A ladder of bounds on the lowest ¹Σ⁺, ³Σ⁺ and ³Π levels of OBe¹⁰⁺ at R = 0.5 bohr

Two electrons move in the continuum around fixed nuclei: O and Be are a distance R apart, where R = 0.5. In atomic units Ĥ = h₁ + h₂ + 1/r₁₂, with h = −∇²/2 − 8/r_O − 4/r_Be. Energies omit the nuclear repulsion, 32/0.5 = 64. The point group is C∞v, of whose rotations about the z axis only multiples of 45° are used to sort the states. In each of the sectors ¹Σ⁺ (totally symmetric), ³Σ⁺ and ³Π (transforming like x), the levels are E₀ ≤ E₁ ≤ …, with each multiplet counted once. Enclose E₀.

Bounds are rounded outwards (lower ones and ρ down, upper ones up). Percentage gaps come from the printed numbers.

The simplest bound unites the centres. With the hydrogen-like g_A = −∇²/2 − 12/r_A, h = (2/3)g_O + (1/3)g_Be, so dropping the repulsion and filling each g's shells gives at least −144 for singlets (1s²) and −90 for triplets (1s 2s). The states of h below −3.5 are counted by the eigenvalues above 1 of its Birman–Schwinger kernel. Expanding that in 1300 Sturmians, with a bound on the rest, shows that eigenvalue number 31 is at most 0.951, so there are only 30: 10×σ + 6×π + 3×δ + φ. Gaussian orbitals |i⟩ approximate those, and 2×σ + 2×π more allow for correlation. Bounds on their residuals prove h ≥ Σ eᵢ|i⟩⟨i| − 3.5(1 − P), where P projects on all 36. These are the main ones used below, with their radius about the centre of charge, their mean inverse distance from each kind of centre (which shows where they sit) and their e:

orbital | √⟨r²⟩ | ⟨1/r_O⟩ | ⟨1/r_Be⟩ | e
1σ | 0.264 | 7.90 | 2.13 | −40.203
2σ | 0.445 | 2.51 | 4.62 | −21.525
1π | 0.575 | 2.26 | 1.78 | −14.395
3σ | 0.761 | 2.19 | 1.24 | −12.595
4σ | 0.80 | 1.70 | 1.84 | −9.141
5σ | 1.1 | 1.21 | 1.56 | −8.587
2π | 0.92 | 1.35 | 1.41 | −8.203
3π | 1.3 | 1.10 | 0.95 | −6.900
4π | 1.5 | 0.77 | 0.79 | −4.587

¹Σ⁺ has 12·13/2 (σ⊗σ) + 8·9/2 (π⊗π) + 3·4/2 (δ⊗δ) + 1·2/2 (φ⊗φ) = 121 configurations. ³Σ⁺ has 12·11/2 (σ⊗σ) + 8·7/2 (π⊗π) + 3·2/2 (δ⊗δ) = 97 configurations. ³Π has 12·8 (σ⊗π) + 8·3 (π⊗δ) + 3·1 (δ⊗φ) = 123 configurations. Without repulsion a configuration has its bare energy, the sum of its e. A state with an electron outside P is only known to lie above −40.203 − 3.5 = −43.703, a ceiling on every bound from these orbitals. Bazley's projection restores part of the repulsion: by Cauchy–Schwarz, 1/r₁₂ is at least the operator that is (Q r₁₂ Q)⁻¹ on a set Q of configurations and 0 elsewhere, so that replacement lowers every level.

Alone in Q, a configuration is lifted by 1/⟨r₁₂⟩, which is less than its true ⟨1/r₁₂⟩, while the others stay at their bare energies. The lowest few are:

sector | configuration | bare | ⟨r₁₂⟩ | bare + 1/⟨r₁₂⟩ | ⟨1/r₁₂⟩
¹Σ⁺ | (1σ)² | −40.203 − 40.203 = −80.406 | 0.2783 | −76.81 | 4.93
¹Σ⁺ | 1σ 2σ | −40.203 − 21.525 = −61.728 | 0.5191 | −59.80 | 2.57
¹Σ⁺ | 1σ 3σ | −40.203 − 12.595 = −52.798 | 0.6737 | −51.31 | 2.08
¹Σ⁺ | 1σ 4σ | −40.203 − 9.141 = −49.344 | 0.7884 | −48.08 | 1.71
³Σ⁺ | 1σ 2σ | −40.203 − 21.525 = −61.728 | 0.5697 | −59.97 | 2.01
³Σ⁺ | 1σ 3σ | −40.203 − 12.595 = −52.798 | 0.6917 | −51.35 | 1.72
³Σ⁺ | 1σ 4σ | −40.203 − 9.141 = −49.344 | 0.7989 | −48.09 | 1.54
³Σ⁺ | 1σ 5σ | −40.203 − 8.587 = −48.790 | 1.086 | −47.87 | 1.10
³Π | 1σ 1π | −40.203 − 14.395 = −54.598 | 0.5937 | −52.91 | 2.00
³Π | 1σ 2π | −40.203 − 8.203 = −48.406 | 0.9125 | −47.31 | 1.31
³Π | 1σ 3π | −40.203 − 6.900 = −47.103 | 1.220 | −46.28 | 1.03
³Π | 1σ 4π | −40.203 − 4.587 = −44.790 | 1.492 | −44.12 | 0.773

With Q made of all configurations of the lowest orbitals (18 s in all), each sector's first two levels are bounded as follows:

orbitals | size of Q in ¹Σ⁺ | E₀ ≥ | E₁ ≥ | size of Q in ³Σ⁺ | E₀ ≥ | E₁ ≥ | size of Q in ³Π | E₀ ≥ | E₁ ≥
1 | 1 | −76.813 | −61.728 | 0 | −61.728 | −52.798 | 0 | −54.598 | −48.406
2 | 3 | −76.714 | −59.714 | 1 | −59.973 | −52.798 | 0 | −54.598 | −48.406
4 | 4 | −76.701 | −59.711 | 1 | −59.973 | −52.798 | 2 | −52.912 | −48.406
5 | 7 | −76.623 | −59.702 | 3 | −59.954 | −51.343 | 3 | −52.898 | −48.406
7 | 16 | −76.597 | −59.622 | 10 | −59.908 | −51.332 | 5 | −52.898 | −48.406
13 | 22 | −76.590 | −59.618 | 13 | −59.906 | −51.328 | 18 | −52.826 | −47.292
17 | 52 | −76.560 | −59.592 | 39 | −59.888 | −51.277 | 30 | −52.824 | −47.291
30 | 83 | −76.549 | −59.589 | 63 | −59.885 | −51.262 | 81 | −52.802 | −47.243
33 | 101 | −76.497 | −59.500 | 79 | −59.842 | −51.251 | 101 | −52.795 | −47.192
36 | 121 | −76.136 | −59.452 | 97 | −59.818 | −51.162 | 123 | −52.694 | −47.175

For a normalized ψ of K symmetrized correlated Gaussians, λ = ⟨Ĥ⟩ is an upper bound and r = (Ĥ − λ)ψ is the residual. If λ < ρ ≤ E₁, then (Ĥ − E₀)(Ĥ − ρ) ≥ 0, which gives Temple's E₀ ≥ λ − ‖r‖²/(ρ − λ). Even with half its kinetic energy, h is certified to stay above −75. So with T the electrons' kinetic energy and any s > 0, Ĥ + c ≥ (T + s)/2 for c = 150 + s/2. Dividing the product by Ĥ + c discounts the residual's short wavelengths, and gives the weighted bound E₀ ≥ λ − μ(ρ + c)/(ρ − λ) for a certified μ ≥ 2⟨r|(T + s)⁻¹|r⟩. Both norms are rounded up far enough to cover the rounding of λ.

¹Σ⁺ has ρ = −59.46, s = 50 and c = 175:

K | λ | ‖r‖² | μ | Temple's bound | weighted bound | seconds
2 | −74.089 | 2030 | 2.93 | −212.9 | −97.231 | 0.07
4 | −75.135 | 1390 | 0.865 | −163.9 | −81.511 | 0.2
8 | −75.538 | 668 | 0.198 | −117.1 | −76.961 | 0.4
16 | −75.614 | 307 | 0.0357 | −94.7 | −75.870 | 0.9
32 | −75.6283 | 147 | 0.00355 | −84.73 | −75.6537 | 2.0
64 | −75.62972 | 52.1 | 0.000258 | −78.86 | −75.63157 | 4.6
128 | −75.629813 | 22.0 | 1.77×10⁻⁵ | −77.00 | −75.629940 | 12

In the last row ρ − λ = 16.169813, so the weighted bound subtracts 1.77×10⁻⁵·115.54/16.169813 ≤ 0.000127.

³Σ⁺ has ρ = −51.17, s = 50 and c = 175:

K | λ | ‖r‖² | μ | Temple's bound | weighted bound | seconds
4 | −58.951 | 976 | 1.06 | −184.4 | −75.821 | 0.2
8 | −59.455 | 718 | 0.493 | −146.2 | −66.824 | 0.4
16 | −59.689 | 381 | 0.0962 | −104.5 | −61.088 | 0.9
32 | −59.732 | 183 | 0.0121 | −81.2 | −59.907 | 2.1
64 | −59.7376 | 62.4 | 0.00102 | −67.03 | −59.7524 | 4.9
128 | −59.73803 | 22.9 | 9.22×10⁻⁵ | −62.42 | −59.73937 | 13
256 | −59.738062 | 14.8 | 1.66×10⁻⁵ | −61.47 | −59.738302 | 45

In the last row ρ − λ = 8.568062, so the weighted bound subtracts 1.66×10⁻⁵·123.83/8.568062 ≤ 0.000240.

³Π has ρ = −47.18, s = 50 and c = 175 (its Gaussians also reach ³Φ, which Bazley's bound puts above −43.941):

K | λ | ‖r‖² | μ | Temple's bound | weighted bound | seconds
4 | −52.197 | 819 | 0.691 | −215.5 | −69.802 | 0.3
8 | −52.514 | 494 | 0.194 | −145.2 | −57.163 | 0.7
16 | −52.618 | 290 | 0.0405 | −106.0 | −53.570 | 1.5
32 | −52.634 | 78.2 | 0.00537 | −67.0 | −52.760 | 3.2
64 | −52.6371 | 54.1 | 0.000799 | −62.56 | −52.6559 | 7.3
128 | −52.63740 | 20.9 | 0.000183 | −56.47 | −52.64169 | 18
256 | −52.63745 | 19.8 | 5.06×10⁻⁵ | −56.27 | −52.63864 | 60

In the last row ρ − λ = 5.45745, so the weighted bound subtracts 5.06×10⁻⁵·127.82/5.45745 ≤ 0.00119.

Here are the lower bounds together. In brackets is each one's gap to the best upper bound, relative to the ionization energy (the ion's ground energy, from a separate trial function, less this level's upper bound: −40.195 + 75.629 = 35.434 for ¹Σ⁺, −40.195 + 59.738 = 19.543 for ³Σ⁺, −40.195 + 52.637 = 12.442 for ³Π).

method | ¹Σ⁺ | ³Σ⁺ | ³Π
united centres | −144 (193%) | −90 (155%) | −90 (300%)
bare | −80.406 (13%) | −61.728 (10%) | −54.598 (16%)
Bazley, one configuration | −76.813 (3.3%) | −59.973 (1.2%) | −52.914 (2.2%)
Bazley, 36 orbitals | −76.136 (1.4%) | −59.818 (0.41%) | −52.694 (0.45%)
Temple | −77.00 (3.9%) | −61.47 (8.9%) | −56.27 (29%)
weighted | −75.629940 (0.00036%) | −59.738302 (0.0012%) | −52.63864 (0.0096%)
E₀ ∈ | [−75.629940, −75.629813] | [−59.738302, −59.738062] | [−52.63864, −52.63745]

³Σ⁺ − ¹Σ⁺ is in [15.891511, 15.891878], and the first row whose bound on ³Σ⁺ proves that order is "bare". ³Π − ¹Σ⁺ is in [22.991173, 22.992490], and the first row whose bound on ³Π proves that order is "bare". Adding 64 for the centres puts ¹Σ⁺ above −11.630, at least 47.467 above separated ground-state O⁶⁺ + Be⁴⁺ (at most −(8 − 5/16)² ≤ −59.097, by a screened 1s² trial function). Adding 64 for the centres puts ³Σ⁺ above 4.261, at least 44.261 above separated ground-state O⁷⁺ + Be³⁺ (−32 − 8 = −40). The lowest triplet is ³Σ⁺, as the same methods give ³Π ≥ −52.63864, ³Δ ≥ −46.554, ³Φ ≥ −43.941 and at least −43.703 in every other sector. The last trial functions have these means, which are not bounds (Σ runs over the electrons, and equivalent centres are averaged):

state | kinetic energy | r₁₂ | 1/r₁₂ | Σ1/r_O | Σ1/r_Be
¹Σ⁺ | 58.013 | 0.297 | 4.595 | 15.122 | 4.316
³Σ⁺ | 47.679 | 0.583 | 1.954 | 10.315 | 6.712
³Π | 40.700 | 0.627 | 1.898 | 9.969 | 3.871